The one-dimensional exponential model of H₅⁺

Four electrons on a continuous line repel by w(r) = exp(−r/2), in atomic units. Fixed nuclei of charges 1, 1, 1, 1 and 1 at x = −5, −2.5, 0, 2.5 and 5 attract each with v(x) = −exp(−|x + 5|/2) − exp(−|x + 2.5|/2) − exp(−|x|/2) − exp(−|x − 2.5|/2) − exp(−|x − 5|/2). E is the lowest singlet, and E′ the lowest triplet. Nuclear repulsion is not included.

Bounds, including those on v and orbital energies, are rounded outwards (lower ones down, upper ones up). Gaps come from the printed numbers.

Cutting the line at ±14 with Neumann conditions can only lower E, and v ≥ −0.016 outside. With one, two, three or four electrons out there, their repulsion dropped and the rest bounded as below, the energy is at least −3.527 − 0.016 = −3.543, −2.645 − 2 × 0.016 = −2.677, −1.466 − 3 × 0.016 = −1.514 or −4 × 0.016 = −0.064. So a lower bound for |x| < 14 holds on the whole line, up to −3.543.

At the nuclei, v(0) = −exp(−2.5) − exp(−1.25) − 1 − exp(−1.25) − exp(−2.5) = −1.737, v(2.5) = −exp(−3.75) − exp(−2.5) − exp(−1.25) − 1 − exp(−1.25) = −1.679 and v(5) = −exp(−5) − exp(−3.75) − exp(−2.5) − exp(−1.25) − 1 = −1.399. Inside the cuts, orbitals 1 to 5 have energies of at least −1.466, −1.312, −1.136, −0.931, −0.760. Dropping w gives E ≥ −2 × 1.466 − 2 × 1.312 = −5.556.

A preliminary trial state gives E ≤ −4.14. Bazley's inequality w ≥ P[P(w + c)⁻¹P]⁻¹P − c holds for any projection P and shift c > 0. If P keeps the orbital products with energy under the cutoff −4.14 + 6c, all others stay at or above −4.14, and a finite matrix gives the bound. Projected singly, the pairs in the orbitals (1,1,2,2), even or odd under exchange, would trade means for harmonic means:
pair | number | ⟨w⟩ | 1/⟨1/(w + 0.05)⟩ − 0.05
(1,1) even | 1 | 0.456 | 0.296
(1,2) odd | 3 | 0.329 − 0.144 ≈ 0.185 | 0.122
(1,2) even | 1 | 0.329 + 0.144 ≈ 0.473 | 0.322
(2,2) even | 1 | 0.338 | 0.135
First order is about −5.556 + 0.456 + 3 × 0.185 + 0.473 + 0.338 ≈ −3.734. The cutoff −3.84 keeps 109 singlets and gives −4.166. The best trial state's main configurations in the first eight orbitals have these uncertified weights.
orbitals | energy | in that matrix's lowest state | in the best trial state
(1,1,2,2) | −2 × 1.466 − 2 × 1.312 = −5.556 | 0.3864 | 0.3772
(1,1,2,4) | −2 × 1.466 − 1.312 − 0.931 = −5.175 | 0.2181 | 0.2199
(1,2,2,3) | −1.466 − 2 × 1.312 − 1.136 = −5.226 | 0.1819 | 0.1756
(1,1,3,3) | −2 × 1.466 − 2 × 1.136 = −5.204 | 0.0419 | 0.0437
(1,2,2,5) | −1.466 − 2 × 1.312 − 0.760 = −4.850 | 0.0328 | 0.0320
(1,2,3,4) | −1.466 − 1.312 − 1.136 − 0.931 = −4.845 | 0.0312 | 0.0301
(1,1,3,5) | −2 × 1.466 − 1.136 − 0.760 = −4.828 | 0.0208 | 0.0222
all others | – | 0.0869 | 0.0993

Rayleigh–Ritz with walls at ±14 gives upper bounds, and gaps are relative to w's effect, 1.40.
c | cutoff | Neumann states | lower | upper | gap | time
0.05 | −3.84 | 109 | −4.166 | −4.148 | 1.3% | 0.27 s
0.15 | −3.24 | 301 | −4.1588 | −4.1534 | 0.39% | 0.42 s
0.3 | −2.34 | 982 | −4.1568 | −4.1544 | 0.17% | 2.1 s
So −4.1568 ≤ E ≤ −4.1544. Removing electrons in turn (the least spin is lowest, by Lieb–Mattis) leaves H₅²⁺ in [−3.52656, −3.52598], costing 0.62784 to 0.63082, then H₅³⁺ in [−2.64494, −2.64492], costing 0.88104 to 0.88164, then H₅⁴⁺ in [−1.46534, −1.46533], costing 1.17958 to 1.17961.

The same method encloses the other state.
state | bound without w (inside the cuts) | main orbitals and weight | lower | upper | minus E
lowest triplet | −5.380 | (1,1,2,3), 46% | −4.0982 | −4.0960 | [0.0562, 0.0608]

Moving the five nuclei gives:
spacings | nuclear repulsion | that plus E | E′ − E
1.5, 1.5, 1.5, 1.5 | 4w(1.5) + 3w(3) + 2w(4.5) + w(6) = 2.8194 | [−2.7452, −2.7393] | [0.1808, 0.1919]
2, 2, 2, 2 | 4w(2) + 3w(4) + 2w(6) + w(8) = 1.9954 | [−2.7629, −2.7590] | [0.1005, 0.1104]
2.5, 2.5, 2.5, 2.5 | 4w(2.5) + 3w(5) + 2w(7.5) + w(10) = 1.44605 | [−2.7108, −2.7083] | [0.0562, 0.0608]
3, 3, 3, 3 | 4w(3) + 3w(6) + 2w(9) + w(12) = 1.0666 | [−2.6413, −2.6391] | [0.0283, 0.0338]
4, 4, 4, 4 | 4w(4) + 3w(8) + 2w(12) + w(16) = 0.6016 | [−2.5127, −2.5104] | [0.0053, 0.0107]
So along this path the total has a local minimum between (1.5, 1.5, 1.5, 1.5) and (2.5, 2.5, 2.5, 2.5).